Onsager's bound for 89 line charges in a round harmonic trap

89 classical line charges (or point vortices) move in a plane: 10 of kind A (charge q = 1, stiffness s = 1), 25 of kind B (charge q = 1, stiffness s = 2), 50 of kind C (charge q = 1, stiffness s = 3) and 4 of kind D (charge q = 1, stiffness s = 4). A pair at distance r has the energy −qq′ ln r, and the trap gives each particle qsρ²/2, where ρ is its distance from the centre. Enclose the lowest energy E₀.

Bounds are rounded outwards (lower ones down, upper ones up). Percentage gaps come from the printed bounds.

Onsager's idea is to smear each charge over a disc of radius a. By Newton's theorem that can only lower the repulsions, and it adds the self-energy q²(1/8 − ½ ln a). The result is a charged fluid, whose energy is convex in its density, so it can't lie below the fluid's equilibrium.

The fluid. A layer that encloses the charge y balances at ρ² = y/s, and adds (y/2)(1 − ln(y/s)) per unit charge, whose integral is y²(3/8 − ¼ ln(y/s)). Stiffer kinds lie inside, with empty gaps between them.
kind | y | ρ | energy
D | 0 to 4 | 0 to 1 | 6.00
C | 4 to 54 | 1.155 to 4.243 | −1018.43
B | 54 to 79 | 5.196 to 6.285 | −2086.41
A | 79 to 89 | 8.888 to 9.434 | −1441.19
The total is −4540.03.

Smearing also raises a particle's trap energy by (1/4)qsa². The two costs are least at a² = q/s, when the disc has the fluid's density, and then total q²(3/8 − ½ ln a). The table uses the unrounded a.
kind | a | cost each | cost in all
A | 1 | 0.375 | 3.75
B | 0.7071 | 0.54829 | 13.71
C | 0.5774 | 0.64965 | 32.48
D | 0.5 | 0.72157 | 2.89
Subtracting 52.83 gives E₀ ≥ −4592.86.

The best of 241 numerical descents gives −4592.86 ≤ E₀ ≤ −4588.75. Its particles lie at these ρ:
kind | fluid | crystal | 2a | median distance to the nearest particle of any kind
A | 8.89–9.43 | 10 at 9.14 | 2.00 | 3.43
B | 5.20–6.28 | 25 at 5.73–5.76 | 1.41 | 1.43
C | 1.15–4.24 | 10 at 1.62–1.73, 17 at 2.66–2.78, 23 at 3.72–3.77 | 1.15 | 1.01
D | 0.00–1.00 | 4 at 0.61–0.62 | 1.00 | 0.87

Overlapping discs account for 1.1% of the gap (uncertified, from unrounded values): 86 CC pairs within 1.15, the closest at 0.98 (1.0%) and 4 DD pairs within 1.00, the closest at 0.86 (0.1%). The rest is the smeared crystal's energy above the fluid's. Relative to Σq² = 89, the gap is 4.6%. Other shapes, each at its best size, do no better:
smearing | lower bound | gap
hollow rings | −4597.16 | 9.4%
Gaussian clouds | −4594.58 | 6.6%
discs of one radius, 0.628 | −4594.14 | 6.1%